Which types of cubic operator raise the lower bound

Example 1: the radical C₂HS (SMILES C#C[S]), in 3-21G

The radical C₂HS (SMILES C#C[S], with its heavy atoms numbered from the left). Its nuclei are fixed at these points, in Å:
C1 0 0 1.785
C2 0 0 0.568
S 0 0 −1.059
H 0 0 2.834
We keep 15 electrons in 26 localized ROHF/3-21G orbitals of the doublet, and freeze 14 core electrons. Filled in Hartree–Fock: 1 = σ(C1–C2), 2 = πx(C1–C2), 3 = πy(C1–C2–S), 4 = σ(C1–H), 5 = σ(C2–S), 6 = s(S), 7 = px(S). Half filled: 8 = py(C1) − py(S). Empty: 9 = πx*(C1–C2), 10 = πy*(C1–C2), 11 = σ*(C1–C2), 12 = σ*(C1–H), 13 = σ*(C2–S). Outer (empty, and beyond the valence shells): 14–17 = s, px, py, pz on C1; 18–21 = s, px, py, pz on C2; 22–25 = s, px, py, pz on S; 26 = s on H.

H is the Hamiltonian in these orbitals, defined by its integrals rounded to doubles, and E₀ is its lowest doublet energy, in this finite basis and not the continuum. Energies are in millihartree, measured from the Hartree–Fock energy, rounded to −471.36479 hartree. Hartree–Fock means the solution that our iterations reach, which need not be the lowest. Bounds are proved, rounding errors included, and other numbers are only computed. The bounds are rounded outwards, and the windows between them come from the printed numbers, as do percentages. A solve can stop short of its optimum, usually by under 0.1 millihartree, so two solves of the same program can differ slightly.

A lower bound L comes from a semidefinite program that writes H − L as a sum of squares, plus terms that vanish at this electron number and spin. The P, Q and G conditions supply the squares O†O in which O is a sum of terms a_p a_q (P), of terms a†_p a†_q (Q), or of terms a†_p a_q and a constant (G). The T2′ condition supplies (C + u)†(C + u) + (C + v)(C + v)†, whose three-body parts cancel. Here C is a sum of cubic terms a†_p a_q a_r, and u and v are sums of single annihilators. We take the state with S_z = S, and use the terms of T2′ that change S_z by ½. The dual program minimizes the energy over one- and two-electron density matrices that give the vanishing terms a zero mean and no allowed square a negative one. No real state need have these relaxed density matrices. A square's mean is a quadratic form in its coefficients, so each condition says that this form's matrix has no negative eigenvalue. To write it, we normal-order the terms with respect to Hartree–Fock, and count distinct products of spin-orbital operators as orthonormal.

An upper bound comes from a trial state, for which we try two or more choices of orbitals and starting point, suggested by a rough solve with T2′, and keep the most promising. Apart from the bound, we compute the state's second-order perturbation correction, from a random sample of its terms if there are too many to sum.

A selected-CI trial state of about 1 million determinants in localized orbitals gives E₀ ≤ −249.6, and second-order perturbation theory would lower its energy by 1.5. P, Q and G give E₀ ≥ −337.4, so the window between the bounds is 87.8 wide.

The whole T2′ matrix has rows for 26³ = 17576 index triples pqr. It gives E₀ ≥ −255.2, a window of 5.6. We now build it up by type, with u and v ranging over all orbitals. We sort the orbitals into classes: c = 2, 3, 9, 10 (most correlated, with an occupation in the trial state more than 0.06 from Hartree–Fock's); f = 1, 4–7 (other filled); h = 8 (half filled); e = 11–26 (other empty). A pattern such as e†ce stands for the terms a†_p a_q a_r with p in e, one of q and r in c and the other in e, and ∗ is any orbital. Each round tries adding each of several patterns, and keeps the one that gains most per new triple. We stop after 11 rounds, or sooner if we have 94% of the whole matrix's gain or fewer than three candidates.

Before trying a change, we find the lowest and the fifth-lowest eigenvalue of the enlarged T2′ matrix at the present relaxed density matrices, in thousandths. A negative eigenvalue is a violation, and any above −0.05 is shown as 0.

We consider the patterns with at most one ∗. A round's candidates are those that hold under 45% of all triples and would add something, counting as one any that would add the same triples. If that makes 20 or more, we cut them down to those that would add at least 10% to our triples, or at least 2% of all triples. If there are more than twelve candidates, we make a quick estimate of the lowest eigenvalue with each, and try the seven with the lowest ratio of that to (new triples)^0.6, and four others at random.

Round 1. We try 11 of the 65 candidates.
pattern | new triples | lowest eigenvalue | fifth
c†cf | 160 | −13.2 | −1.3
c†ch | 32 | −5.4 | 0
c†c∗ | 768 | −16.3 | −9.4
c†fe | 640 | −2.2 | −1.3
c†h∗ | 204 | −7.8 | 0
f†cc | 80 | −3.9 | 0
h†cf | 40 | 0 | 0
h†c∗ | 192 | −8.5 | 0
h†f∗ | 235 | −2.1 | 0
e†ce | 2048 | −0.3 | −0.1
∗†ch | 208 | −19.1 | −4.2
Gains (here and below, from the unrounded bounds), largest first: c†c∗ 2.0, ∗†ch 0.49, c†cf 0.32, c†fe 0.06, c†h∗ 0.06, h†c∗ 0.05, c†ch 0.03, h†f∗ 0.02, f†cc 0.01, e†ce 0.01, h†cf 0.00.
We add c†c∗, which makes 768 triples and gives E₀ ≥ −335.5, a window of 85.9.

Round 2, with c†c∗. We try 11 of the 45 candidates.
pattern | new triples | lowest eigenvalue | fifth
c†ff | 100 | −7.9 | −3.6
c†e∗ | 1792 | −9.1 | −7.0
f†cc | 80 | −9.4 | −2.3
f†cf | 200 | −8.9 | −5.2
f†ff | 125 | −7.0 | −3.8
f†he | 160 | −2.3 | −0.5
f†h∗ | 255 | −14.2 | −4.4
h†c∗ | 192 | −12.1 | −6.8
h†fe | 160 | −2.3 | −0.7
h†e∗ | 576 | −3.3 | −2.4
∗†ch | 176 | −13.0 | −6.4
Gains, largest first: c†e∗ 5.0, f†ff 2.7, h†c∗ 1.9, f†cf 1.7, f†cc 1.6, f†h∗ 1.6, ∗†ch 1.3, c†ff 1.1, h†e∗ 0.61, h†fe 0.17, f†he 0.15.
We add f†ff, which makes 893 triples and gives E₀ ≥ −332.8, a window of 83.2.

Round 3, with c†c∗ and f†ff. We try 11 of the 43 candidates.
pattern | new triples | lowest eigenvalue | fifth
c†ff | 100 | −6.4 | −4.2
c†h∗ | 172 | −6.6 | −4.0
f†cf | 200 | −7.6 | −5.2
f†ce | 640 | −6.2 | −3.8
f†c∗ | 960 | −15.1 | −13.6
f†h∗ | 255 | −13.7 | −4.4
h†c∗ | 192 | −11.5 | −6.7
e†cf | 640 | −7.7 | −3.0
∗†cf | 880 | −15.7 | −9.2
∗†ch | 176 | −11.7 | −6.5
∗†fh | 260 | −9.4 | −3.4
Gains, largest first: f†c∗ 8.6, ∗†cf 5.2, h†c∗ 3.0, c†h∗ 2.0, f†h∗ 2.0, f†cf 1.9, f†ce 1.8, e†cf 1.7, ∗†ch 1.7, ∗†fh 1.7, c†ff 1.2.
We add h†c∗, which makes 1085 triples and gives E₀ ≥ −329.8, a window of 80.2.

Round 4, with c†c∗, f†ff and h†c∗. We try 11 of the 40 candidates.
pattern | new triples | lowest eigenvalue | fifth
c†h∗ | 172 | −6.2 | −2.3
f†cf | 200 | −9.0 | −5.5
f†c∗ | 960 | −17.5 | −13.8
f†fe | 800 | −6.2 | −5.0
f†h∗ | 255 | −9.9 | −2.9
e†fe | 2560 | −7.7 | −5.4
∗†cc | 336 | −8.7 | −6.0
∗†ch | 168 | −5.8 | −3.2
∗†ff | 525 | −11.8 | −8.3
∗†fh | 260 | −6.5 | −2.7
∗†fe | 4160 | −11.4 | −8.5
Gains, largest first: ∗†fe 18.8, e†fe 10.9, f†c∗ 9.5, ∗†ff 7.1, f†fe 4.1, ∗†cc 4.1, f†cf 1.9, c†h∗ 1.7, f†h∗ 1.6, ∗†fh 1.6, ∗†ch 1.2.
We add ∗†ff, which makes 1610 triples and gives E₀ ≥ −322.7, a window of 73.1.

Round 5, with c†c∗, f†ff, h†c∗ and ∗†ff. We try 11 of the 33 candidates.
pattern | new triples | lowest eigenvalue | fifth
c†f∗ | 680 | −9.4 | −5.2
c†h∗ | 172 | −7.5 | −3.3
f†cf | 200 | −6.8 | −3.3
f†ce | 640 | −4.9 | −2.1
f†c∗ | 960 | −13.6 | −9.3
f†h∗ | 255 | −9.2 | −2.2
f†ee | 1280 | −7.3 | −4.4
e†cc | 256 | −6.2 | −2.0
e†f∗ | 3360 | −10.0 | −7.7
∗†ch | 168 | −4.4 | −2.2
∗†fh | 260 | −8.4 | −4.0
Gains, largest first: e†f∗ 22.4, f†c∗ 8.1, c†f∗ 6.1, f†ee 5.2, ∗†fh 5.0, c†h∗ 2.9, e†cc 2.7, f†cf 2.1, f†ce 1.9, f†h∗ 1.8, ∗†ch 1.6.
We add ∗†fh, which makes 1870 triples and gives E₀ ≥ −317.6, a window of 68.0.

Round 6, with c†c∗, f†ff, h†c∗, ∗†ff and ∗†fh. We try 11 of the 28 candidates.
pattern | new triples | lowest eigenvalue | fifth
f†cf | 200 | −6.6 | −2.8
f†c∗ | 960 | −13.2 | −8.7
f†f∗ | 1000 | −10.0 | −4.4
f†h∗ | 205 | −7.1 | −2.0
h†ee | 256 | −2.2 | −0.5
h†e∗ | 448 | −3.1 | −2.8
e†cc | 256 | −6.6 | −2.1
e†c∗ | 3072 | −12.1 | −8.4
∗†cc | 336 | −6.9 | −4.8
∗†cf | 840 | −9.9 | −6.7
∗†ee | 6656 | −12.1 | −9.2
Gains, largest first: e†c∗ 26.6, ∗†ee 20.3, ∗†cf 11.1, f†c∗ 8.0, f†f∗ 6.8, ∗†cc 4.8, e†cc 3.1, f†cf 2.1, h†e∗ 1.8, f†h∗ 1.5, h†ee 0.62.
We add ∗†cc, which makes 2206 triples and gives E₀ ≥ −312.8, a window of 63.2.

Round 7, with c†c∗, f†ff, h†c∗, ∗†ff, ∗†fh and ∗†cc. We try 11 of the 24 candidates.
pattern | new triples | lowest eigenvalue | fifth
c†fe | 640 | −5.0 | −3.1
c†e∗ | 1792 | −7.9 | −4.7
f†ce | 640 | −5.2 | −2.3
f†c∗ | 880 | −11.3 | −5.7
f†f∗ | 1000 | −8.9 | −4.6
f†ee | 1280 | −6.5 | −4.2
f†e∗ | 2880 | −13.1 | −9.5
e†cf | 640 | −7.0 | −5.7
e†ee | 4096 | −5.8 | −2.8
∗†cf | 840 | −9.8 | −7.2
∗†he | 832 | −5.0 | −3.3
Gains, largest first: f†e∗ 15.8, ∗†cf 15.2, e†cf 13.3, c†e∗ 9.7, f†f∗ 7.2, e†ee 7.1, f†ee 6.0, f†c∗ 5.6, ∗†he 4.1, c†fe 3.9, f†ce 2.4.
We add e†cf, which makes 2846 triples and gives E₀ ≥ −299.6, a window of 50.0.

Round 8, with c†c∗, f†ff, h†c∗, ∗†ff, ∗†fh, ∗†cc and e†cf. We try 11 of the 20 candidates.
pattern | new triples | lowest eigenvalue | fifth
c†fe | 640 | −4.4 | −3.0
c†e∗ | 1792 | −6.1 | −3.9
f†ce | 640 | −4.3 | −1.8
f†c∗ | 880 | −10.2 | −4.5
f†f∗ | 1000 | −9.2 | −4.4
f†e∗ | 2880 | −10.1 | −7.3
h†e∗ | 448 | −3.6 | −2.5
e†ce | 2048 | −5.3 | −3.0
e†h∗ | 656 | −5.2 | −3.3
e†ee | 4096 | −5.6 | −2.8
∗†he | 832 | −4.8 | −3.3
Gains, largest first: f†e∗ 12.8, e†h∗ 7.5, c†e∗ 7.4, e†ce 7.0, e†ee 7.0, f†f∗ 6.2, f†c∗ 5.3, ∗†he 4.6, c†fe 3.5, h†e∗ 2.1, f†ce 2.0.
We add e†h∗, which makes 3502 triples and gives E₀ ≥ −292.1, a window of 42.5.

Round 9, with c†c∗, f†ff, h†c∗, ∗†ff, ∗†fh, ∗†cc, e†cf and e†h∗. We try 11 of the 16 candidates.
pattern | new triples | lowest eigenvalue | fifth
c†fe | 640 | −4.1 | −2.4
c†ee | 1024 | −1.8 | −1.4
c†e∗ | 1792 | −5.6 | −3.5
f†ce | 640 | −3.8 | −1.5
f†c∗ | 880 | −9.3 | −4.2
f†fe | 800 | −4.3 | −2.7
f†f∗ | 1000 | −8.7 | −4.1
f†e∗ | 2880 | −9.4 | −6.2
e†ee | 4096 | −4.6 | −2.5
∗†ce | 2688 | −8.4 | −4.0
∗†ee | 6656 | −8.6 | −5.8
Gains, largest first: ∗†ee 14.5, f†e∗ 12.0, ∗†ce 9.7, c†e∗ 7.3, f†f∗ 6.0, f†c∗ 5.5, e†ee 4.8, f†fe 4.0, c†fe 3.6, c†ee 2.5, f†ce 2.1.
We add f†c∗, which makes 4382 triples and gives E₀ ≥ −286.6, a window of 37.0.

Round 10, with c†c∗, f†ff, h†c∗, ∗†ff, ∗†fh, ∗†cc, e†cf, e†h∗ and f†c∗.
pattern | new triples | lowest eigenvalue | fifth
c†fe | 640 | −1.9 | −1.2
c†ee | 1024 | −1.7 | −1.3
c†e∗ | 1792 | −3.8 | −2.2
f†fe | 800 | −3.7 | −2.2
f†ee | 1280 | −5.3 | −3.4
f†e∗ | 2240 | −5.7 | −4.8
h†e∗ | 448 | −1.8 | −0.6
e†ce | 2048 | −4.0 | −2.8
e†fe | 2560 | −5.9 | −4.6
e†ee | 4096 | −4.5 | −2.6
∗†fe | 4160 | −6.7 | −5.3
∗†ee | 6656 | −8.8 | −6.0
Gains, largest first: ∗†fe 18.2, ∗†ee 15.9, e†fe 14.1, f†e∗ 10.0, e†ce 8.4, c†e∗ 6.4, f†ee 6.4, e†ee 4.9, f†fe 3.5, c†fe 2.7, c†ee 2.7, h†e∗ 1.5.
We add e†fe, which makes 6942 triples and gives E₀ ≥ −272.5, a window of 22.9.

Round 11, with c†c∗, f†ff, h†c∗, ∗†ff, ∗†fh, ∗†cc, e†cf, e†h∗, f†c∗ and e†fe.
pattern | new triples | lowest eigenvalue | fifth
c†fe | 640 | −1.0 | −0.9
c†ee | 1024 | −0.6 | −0.4
c†e∗ | 1792 | −2.3 | −1.3
f†fe | 800 | −2.1 | −0.7
f†ee | 1280 | −2.9 | −2.0
f†e∗ | 2240 | −3.3 | −2.7
h†e∗ | 448 | −1.7 | −0.4
e†ce | 2048 | −2.3 | −1.9
e†ee | 4096 | −4.3 | −1.8
∗†fe | 1600 | −2.3 | −1.4
∗†ee | 6656 | −4.5 | −3.5
Gains, largest first: ∗†ee 8.4, f†e∗ 6.1, e†ce 6.1, c†e∗ 4.2, ∗†fe 4.1, f†ee 3.9, e†ee 3.2, c†fe 2.1, f†fe 1.9, c†ee 1.4, h†e∗ 1.3.
We add c†fe, which makes 7582 triples and gives E₀ ≥ −270.4, a window of 20.8.

So 43% of the triples gain 67.0 of the possible 82.2, or 82%.

Example 2: the radical C₂H₂NS (SMILES NC1=[C]S1) with its C2–S bond stretched to 2.40 Å, in the valence orbitals of 6-31G

The definitions and methods carry over from above, with every symbol now referring to this example.

The radical C₂H₂NS (SMILES NC1=[C]S1, with its heavy atoms numbered from the left), with its C2–S bond stretched from 1.75 to 2.40 Å. Its nuclei are fixed at these points, in Å:
N −0.225 −0.362 2.103
C2 −0.215 0.002 0.848
C3 −0.448 0.595 −0.204
S 0.363 0.011 −1.482
H5 0.516 −0.068 2.724
H6 −0.779 −1.154 2.398
We keep 21 electrons in 18 localized ROHF/6-31G valence orbitals of the doublet, freeze 16 core electrons and leave out everything beyond the span of the intrinsic atomic orbitals (built on a minimal ANO-RCC basis). Filled in Hartree–Fock: 1 = p(N), 2 = σ(N–C2), 3 = σ(N–H5), 4 = σ(N–H6), 5 = σ(C2–C3), 6 = π(C2–C3), 7 = p(C2) − sp(C3), 8 = σ(C3–S), 9 = s(S), 10 = p(S). Half filled: 11 = π*(C2–S). Empty: 12 = σ*(N–C2), 13 = σ*(N–H5), 14 = σ*(N–H6), 15 = σ*(C2–C3), 16 = π*(C2–C3), 17 = π*′(C2–C3), 18 = σ*(C3–S).

Energies are in millihartree, measured from the Hartree–Fock energy, rounded to −528.60904 hartree.

A selected-CI trial state of about 2 million determinants in localized orbitals gives E₀ ≤ −243.5, and second-order perturbation theory would lower its energy by 0.25. P, Q and G give E₀ ≥ −318.4, so the window between the bounds is 74.9 wide.

The whole T2′ matrix has rows for 18³ = 5832 index triples pqr. It gives E₀ ≥ −246.8, a window of 3.3. We now build it up by type, with u and v ranging over all orbitals. We sort the orbitals into classes: π = 6 (filled π); Π = 16, 17 (empty π); f = 1–5, 7–10 (other filled); h = 11 (half filled); e = 12–15, 18 (other empty). A pattern such as e†πe stands for the terms a†_p a_q a_r with p in e, one of q and r in π and the other in e, and ∗ is any orbital.

We consider the patterns with at most one ∗.

Round 1. We try 11 of the 115 candidates.
pattern | new triples | lowest eigenvalue | fifth
Π†Π∗ | 136 | −4.0 | −0.1
f†π∗ | 315 | −5.7 | −0.7
f†f∗ | 2187 | −12.1 | −10.7
h†Πf | 36 | −3.7 | 0
h†Π∗ | 68 | −4.2 | 0
h†fh | 18 | 0 | 0
h†f∗ | 243 | −6.3 | −1.1
h†he | 10 | 0 | 0
∗†Πf | 648 | −9.1 | −6.2
∗†Πh | 72 | 0 | 0
∗†ff | 1458 | −16.0 | −10.0
Gains (here and below, from the unrounded bounds), largest first: f†f∗ 13.9, ∗†ff 7.8, ∗†Πf 0.89, Π†Π∗ 0.05, h†f∗ 0.05, f†π∗ 0.04, h†Π∗ 0.01, h†Πf 0.00, h†fh 0.00, h†he 0.00, ∗†Πh 0.00.
We add f†f∗, which makes 2187 triples and gives E₀ ≥ −304.5, a window of 61.0.

Round 2, with f†f∗. We try 11 of the 33 candidates.
pattern | new triples | lowest eigenvalue | fifth
Π†Π∗ | 136 | −10.3 | −6.5
Π†f∗ | 486 | −18.2 | −8.4
f†π∗ | 153 | −9.6 | −3.2
f†Π∗ | 288 | −11.1 | −6.5
h†f∗ | 243 | −9.1 | −3.0
e†Πf | 180 | −3.3 | −1.6
e†f∗ | 1215 | −12.6 | −9.8
∗†πf | 162 | −6.9 | −2.2
∗†Πf | 324 | −12.5 | −6.0
∗†Πe | 360 | −9.1 | −5.1
∗†he | 180 | −4.1 | −2.1
Gains, largest first: e†f∗ 16.5, Π†f∗ 9.9, ∗†Πe 6.5, ∗†Πf 5.4, f†Π∗ 4.9, Π†Π∗ 3.9, f†π∗ 3.4, ∗†πf 2.7, h†f∗ 2.2, ∗†he 1.5, e†Πf 0.95.
We add Π†Π∗, which makes 2323 triples and gives E₀ ≥ −300.6, a window of 57.1.

Round 3, with f†f∗ and Π†Π∗. We try 11 of the 32 candidates.
pattern | new triples | lowest eigenvalue | fifth
Π†ff | 162 | −7.4 | −3.6
Π†f∗ | 414 | −16.4 | −8.6
f†π∗ | 153 | −8.6 | −3.2
f†Π∗ | 288 | −12.6 | −7.1
f†ee | 225 | −7.9 | −5.0
e†fe | 450 | −3.6 | −3.1
e†e∗ | 775 | −6.8 | −5.5
∗†πf | 162 | −9.1 | −2.4
∗†ff | 729 | −16.2 | −10.0
∗†fh | 162 | −4.1 | −2.0
∗†fe | 810 | −7.0 | −4.5
Gains, largest first: ∗†ff 12.6, e†e∗ 9.8, Π†f∗ 9.1, ∗†fe 9.1, f†Π∗ 6.0, e†fe 5.5, f†ee 4.6, f†π∗ 3.7, ∗†πf 3.1, Π†ff 2.9, ∗†fh 2.0.
We add f†π∗, which makes 2476 triples and gives E₀ ≥ −296.8, a window of 53.3.

Round 4, with f†f∗, Π†Π∗ and f†π∗. We try 11 of the 30 candidates.
pattern | new triples | lowest eigenvalue | fifth
Π†ff | 162 | −8.4 | −4.0
Π†f∗ | 414 | −17.7 | −8.7
Π†e∗ | 270 | −5.5 | −4.4
f†Π∗ | 252 | −12.5 | −5.8
f†ee | 225 | −7.7 | −5.3
h†e∗ | 155 | −3.2 | −2.1
e†e∗ | 775 | −6.5 | −5.8
∗†Πe | 320 | −8.7 | −5.4
∗†ff | 729 | −16.7 | −9.6
∗†fh | 162 | −7.5 | −1.9
∗†ee | 450 | −9.2 | −6.2
Gains, largest first: ∗†ff 13.0, e†e∗ 9.9, ∗†ee 9.8, Π†f∗ 9.1, ∗†Πe 6.8, Π†e∗ 5.4, f†ee 4.9, f†Π∗ 4.3, Π†ff 3.2, ∗†fh 2.8, h†e∗ 1.6.
We add Π†f∗, which makes 2890 triples and gives E₀ ≥ −287.7, a window of 44.2.

Round 5, with f†f∗, Π†Π∗, f†π∗ and Π†f∗. We try 11 of the 26 candidates.
pattern | new triples | lowest eigenvalue | fifth
f†h∗ | 135 | −4.2 | −1.7
f†ee | 225 | −6.0 | −4.1
h†f∗ | 243 | −7.0 | −3.0
e†Πf | 180 | −2.0 | −1.4
e†ff | 405 | −7.7 | −6.9
e†h∗ | 175 | −4.9 | −2.8
e†ee | 125 | −4.4 | −2.6
∗†πf | 126 | −2.2 | −1.1
∗†fe | 630 | −3.6 | −2.8
∗†he | 180 | −5.9 | −2.7
∗†ee | 450 | −7.4 | −5.1
Gains, largest first: ∗†ee 10.7, e†ff 10.5, ∗†fe 5.9, f†ee 4.7, e†ee 4.0, e†h∗ 3.1, h†f∗ 2.6, ∗†he 2.4, f†h∗ 1.7, ∗†πf 1.6, e†Πf 1.1.
We add e†ee, which makes 3015 triples and gives E₀ ≥ −283.8, a window of 40.3.

Round 6, with f†f∗, Π†Π∗, f†π∗, Π†f∗ and e†ee. We try 11 of the 25 candidates.
pattern | new triples | lowest eigenvalue | fifth
f†h∗ | 135 | −4.1 | −1.8
f†ee | 225 | −5.6 | −4.3
f†e∗ | 495 | −7.2 | −5.9
e†π∗ | 175 | −3.1 | −2.5
e†Π∗ | 340 | −6.6 | −4.2
e†ff | 405 | −8.9 | −6.8
e†e∗ | 650 | −5.1 | −3.8
∗†πf | 126 | −2.1 | −1.3
∗†ff | 567 | −9.1 | −7.8
∗†he | 180 | −5.5 | −2.5
∗†ee | 325 | −6.4 | −4.7
Gains, largest first: ∗†ff 10.7, e†ff 10.1, f†e∗ 9.6, ∗†ee 6.7, e†e∗ 6.5, f†ee 4.9, e†Π∗ 4.3, e†π∗ 2.5, ∗†he 2.3, ∗†πf 1.7, f†h∗ 1.6.
We add e†ff, which makes 3420 triples and gives E₀ ≥ −273.7, a window of 30.2.

Round 7, with f†f∗, Π†Π∗, f†π∗, Π†f∗, e†ee and e†ff. We try 11 of the 24 candidates.
pattern | new triples | lowest eigenvalue | fifth
f†h∗ | 135 | −4.1 | −1.6
f†ee | 225 | −2.2 | −1.2
h†f∗ | 243 | −6.0 | −2.3
h†e∗ | 155 | −3.0 | −1.2
e†π∗ | 175 | −3.0 | −1.7
e†Π∗ | 340 | −6.1 | −3.5
e†f∗ | 810 | −5.1 | −4.0
e†h∗ | 175 | −3.5 | −2.4
∗†πf | 126 | −2.0 | −1.4
∗†Πf | 252 | −4.4 | −2.3
∗†he | 180 | −4.8 | −1.8
Gains, largest first: e†f∗ 7.7, e†Π∗ 4.5, ∗†Πf 2.9, e†h∗ 2.7, e†π∗ 2.6, h†f∗ 2.5, ∗†he 2.0, f†ee 1.9, ∗†πf 1.9, f†h∗ 1.5, h†e∗ 1.5.
We add e†h∗, which makes 3595 triples and gives E₀ ≥ −271.0, a window of 27.5.

Round 8, with f†f∗, Π†Π∗, f†π∗, Π†f∗, e†ee, e†ff and e†h∗. We try 11 of the 22 candidates.
pattern | new triples | lowest eigenvalue | fifth
f†h∗ | 135 | −3.6 | −1.6
f†e∗ | 495 | −3.5 | −2.5
h†f∗ | 243 | −4.9 | −1.9
e†π∗ | 165 | −3.9 | −1.7
e†Π∗ | 320 | −4.9 | −2.7
e†fe | 450 | −2.2 | −1.8
e†e∗ | 600 | −3.3 | −2.3
∗†πf | 126 | −2.1 | −1.5
∗†Πf | 252 | −4.0 | −2.2
∗†he | 130 | −3.0 | −1.1
∗†ee | 325 | −2.5 | −1.6
Gains, largest first: e†e∗ 5.9, f†e∗ 5.1, e†Π∗ 4.2, e†fe 3.7, ∗†ee 3.2, e†π∗ 2.9, ∗†Πf 2.7, h†f∗ 2.3, ∗†πf 2.2, ∗†he 1.3, f†h∗ 1.2.
We add e†π∗, which makes 3760 triples and gives E₀ ≥ −268.1, a window of 24.6.

Round 9, with f†f∗, Π†Π∗, f†π∗, Π†f∗, e†ee, e†ff, e†h∗ and e†π∗. We try 11 of the 20 candidates.
pattern | new triples | lowest eigenvalue | fifth
π†f∗ | 243 | −2.1 | −1.3
π†e∗ | 155 | −1.2 | −0.4
f†Πe | 180 | −0.7 | −0.5
f†Π∗ | 252 | −2.7 | −1.6
f†h∗ | 135 | −3.3 | −1.5
h†f∗ | 243 | −4.7 | −1.8
e†Πf | 180 | −2.4 | −1.6
e†Π∗ | 300 | −3.0 | −2.0
∗†Πf | 252 | −3.8 | −2.1
∗†fe | 630 | −2.3 | −1.8
∗†he | 130 | −2.4 | −0.9
Gains, largest first: ∗†fe 4.3, e†Π∗ 3.4, ∗†Πf 2.8, h†f∗ 2.3, π†f∗ 2.1, f†Π∗ 2.0, e†Πf 1.5, f†h∗ 1.1, ∗†he 1.1, π†e∗ 1.0, f†Πe 0.79.
We add e†Π∗, which makes 4060 triples and gives E₀ ≥ −264.7, a window of 21.2.

Round 10, with f†f∗, Π†Π∗, f†π∗, Π†f∗, e†ee, e†ff, e†h∗, e†π∗ and e†Π∗. We try 11 of the 15 candidates.
pattern | new triples | lowest eigenvalue | fifth
π†f∗ | 243 | −1.5 | −1.0
f†Πe | 180 | −0.9 | −0.4
f†Π∗ | 252 | −2.2 | −1.5
f†h∗ | 135 | −2.2 | −1.2
f†ee | 225 | −1.5 | −1.0
h†f∗ | 243 | −3.8 | −1.8
e†fe | 450 | −2.2 | −1.6
∗†Πe | 220 | −1.7 | −0.8
∗†ff | 162 | −1.9 | −0.7
∗†fe | 630 | −2.3 | −1.6
∗†he | 130 | −2.1 | −0.7
Gains, largest first: ∗†fe 4.2, e†fe 3.9, f†Π∗ 2.1, h†f∗ 2.1, π†f∗ 1.8, f†ee 1.7, ∗†Πe 1.7, f†h∗ 1.1, ∗†he 0.98, f†Πe 0.89, ∗†ff 0.57.
We add e†fe, which makes 4510 triples and gives E₀ ≥ −260.8, a window of 17.3.

Round 11, with f†f∗, Π†Π∗, f†π∗, Π†f∗, e†ee, e†ff, e†h∗, e†π∗, e†Π∗ and e†fe. We try 11 of the 14 candidates.
pattern | new triples | lowest eigenvalue | fifth
π†f∗ | 243 | −1.4 | −0.9
π†e∗ | 155 | −0.7 | −0.4
f†Πe | 180 | −0.8 | −0.4
f†Π∗ | 252 | −2.0 | −1.5
f†h∗ | 135 | −2.1 | −1.3
f†e∗ | 495 | −1.7 | −1.1
h†f∗ | 243 | −3.9 | −1.3
∗†Πe | 220 | −1.3 | −0.7
∗†ff | 162 | −1.7 | −0.6
∗†fe | 180 | −0.6 | −0.1
∗†he | 130 | −1.8 | −0.6
Gains, largest first: f†e∗ 3.7, f†Π∗ 2.5, h†f∗ 2.2, π†f∗ 2.1, ∗†Πe 1.9, f†h∗ 1.2, f†Πe 1.0, π†e∗ 0.98, ∗†he 0.97, ∗†ff 0.53, ∗†fe 0.29.
We add f†Π∗, which makes 4762 triples and gives E₀ ≥ −258.3, a window of 14.8.

So 82% of the triples gain 60.1 of the possible 71.6, or 84%.

Example 3: the radical CH₂Br (SMILES [CH2]Br), in 3-21G

The definitions and methods carry over from above, with every symbol now referring to this example.

The radical CH₂Br (SMILES [CH2]Br). Its nuclei are fixed at these points, in Å:
C 1.469 0.017 0
Br −0.365 −0.001 0
H3 1.976 −0.041 −0.941
H4 1.976 −0.041 0.941
We keep 13 electrons in 20 localized ROHF/3-21G orbitals of the doublet, and freeze 30 core electrons. Filled in Hartree–Fock: 1 = σ(C–Br), 2 = σ(C–H3), 3 = σ(C–H4), 4 = s(Br), 5 = p(Br), 6 = pz(Br). Half filled: 7 = p(C). Empty: 8 = σ*(C–Br), 9 = σ*(C–H3), 10 = σ*(C–H4). Outer (empty, and beyond the valence shells): 11–14 = s, px, py, pz on C; 15–18 = s, px, py, pz on Br; 19 = s on H3; 20 = s on H4.

Energies are in millihartree, measured from the Hartree–Fock energy, rounded to −2598.80210 hartree.

A selected-CI trial state of about 500,000 determinants in localized orbitals gives E₀ ≤ −135.1, and second-order perturbation theory would lower its energy by 0.22. P, Q and G give E₀ ≥ −172.2, so the window between the bounds is 37.1 wide.

The whole T2′ matrix has rows for 20³ = 8000 index triples pqr. It gives E₀ ≥ −136.2, a window of 1.1. We now build it up by type, with u and v ranging over all orbitals. We sort the orbitals into classes: f = 1–6 (filled); h = 7 (half filled); e = 8–20 (empty). A pattern such as e†fe stands for the terms a†_p a_q a_r with p in e, one of q and r in f and the other in e, and ∗ is any orbital. Each round tries adding each of several patterns, and keeps the one that gains most.

We consider the patterns with at most one ∗. If there are more than twelve candidates, we make a quick estimate of the lowest eigenvalue with each, and try the seven with the lowest estimates, and four others at random.

Round 1. We try 11 of the 32 candidates.
pattern | new triples | lowest eigenvalue | fifth
f†hh | 6 | 0 | 0
f†he | 156 | 0 | 0
f†ee | 1014 | −7.2 | −5.1
f†e∗ | 2106 | −11.0 | −7.8
h†fe | 156 | −1.3 | −0.5
e†ff | 468 | −5.7 | −3.4
e†f∗ | 2652 | −10.3 | −6.9
∗†ff | 720 | −9.0 | −4.2
∗†fh | 240 | −5.7 | −1.6
∗†fe | 3120 | −6.6 | −4.9
∗†ee | 3380 | −8.8 | −6.7
Gains (here and below, from the unrounded bounds), largest first: e†f∗ 15.0, f†e∗ 10.9, ∗†fe 9.8, ∗†ee 7.8, ∗†ff 7.7, f†ee 4.7, e†ff 4.5, ∗†fh 0.33, h†fe 0.03, f†hh 0.00, f†he 0.00.
We add e†f∗, which makes 2652 triples and gives E₀ ≥ −157.2, a window of 22.1.

Round 2, with e†f∗. We try 11 of the 16 candidates.
pattern | new triples | lowest eigenvalue | fifth
f†f∗ | 1224 | −7.1 | −6.1
f†h∗ | 234 | −6.8 | −3.6
f†e∗ | 2106 | −7.4 | −5.6
h†f∗ | 204 | −5.9 | −3.4
e†he | 338 | −3.4 | −1.1
e†h∗ | 351 | −3.5 | −1.5
e†ee | 2197 | −3.8 | −2.3
∗†ff | 252 | −5.6 | −3.1
∗†fe | 1092 | −4.9 | −3.5
∗†he | 520 | −5.3 | −3.6
∗†ee | 3380 | −5.3 | −3.8
Gains, largest first: f†e∗ 12.6, f†f∗ 11.0, ∗†ee 8.6, ∗†fe 7.8, ∗†ff 7.1, h†f∗ 5.8, ∗†he 4.8, e†ee 3.2, f†h∗ 2.9, e†h∗ 1.7, e†he 1.5.
We add f†e∗, which makes 4758 triples and gives E₀ ≥ −144.6, a window of 9.5.

Round 3, with e†f∗ and f†e∗.
pattern | new triples | lowest eigenvalue | fifth
f†ff | 216 | −2.5 | −1.8
f†f∗ | 288 | −4.4 | −2.5
h†f∗ | 204 | −3.3 | −1.6
h†ee | 169 | −1.4 | −0.4
h†e∗ | 351 | −4.2 | −1.3
e†he | 338 | −2.4 | −0.8
e†h∗ | 351 | −2.4 | −1.0
e†ee | 2197 | −1.5 | −1.0
∗†ff | 252 | −3.0 | −1.9
∗†he | 364 | −3.6 | −1.4
∗†ee | 2366 | −2.4 | −1.1
Gains, largest first: ∗†ff 3.8, f†f∗ 3.5, ∗†ee 3.4, h†f∗ 3.0, h†e∗ 2.9, f†ff 2.8, e†ee 2.6, ∗†he 2.6, e†h∗ 1.5, e†he 1.2, h†ee 0.70.
We add ∗†ff, which makes 5010 triples and gives E₀ ≥ −140.8, a window of 5.7.

Round 4, with e†f∗, f†e∗ and ∗†ff. We try 11 of the 19 candidates.
pattern | new triples | lowest eigenvalue | fifth
f†fh | 72 | −2.2 | −0.5
f†h∗ | 78 | −2.2 | −0.7
h†fh | 12 | −1.4 | −0.1
h†f∗ | 168 | −1.5 | −0.6
h†hh | 1 | −0.4 | 0
h†he | 26 | −2.2 | −0.3
h†h∗ | 39 | −2.8 | −0.6
h†e∗ | 351 | −2.9 | −0.8
e†ee | 2197 | −1.0 | −0.6
∗†fh | 84 | −2.3 | −0.9
∗†he | 364 | −2.3 | −0.8
Gains, largest first: h†e∗ 2.0, ∗†he 1.8, e†ee 1.5, h†h∗ 1.4, h†f∗ 1.2, ∗†fh 1.2, h†he 0.89, f†h∗ 0.82, f†fh 0.67, h†fh 0.55, h†hh 0.06.
We add h†e∗, which makes 5361 triples and gives E₀ ≥ −138.8, a window of 3.7.

Round 5, with e†f∗, f†e∗, ∗†ff and h†e∗.
pattern | new triples | lowest eigenvalue | fifth
f†fh | 72 | −0.8 | −0.4
f†hh | 6 | −0.3 | 0
f†h∗ | 78 | −0.8 | −0.5
h†fh | 12 | −0.7 | −0.1
h†hh | 1 | −0.6 | 0
h†h∗ | 13 | −0.7 | −0.1
e†hh | 13 | −0.4 | −0.1
e†he | 338 | −0.7 | −0.3
e†h∗ | 351 | −0.8 | −0.5
e†ee | 2197 | −0.9 | −0.4
∗†fh | 84 | −0.8 | −0.5
∗†hh | 20 | −0.7 | −0.2
Gains, largest first: e†ee 1.3, ∗†fh 0.81, e†h∗ 0.76, e†he 0.62, f†h∗ 0.52, h†h∗ 0.48, f†fh 0.43, h†fh 0.39, ∗†hh 0.25, e†hh 0.11, f†hh 0.09, h†hh 0.07.
We add e†ee, which makes 7558 triples and gives E₀ ≥ −137.5, a window of 2.4.

So 94% of the triples gain 34.7 of the possible 36.0, or 96%.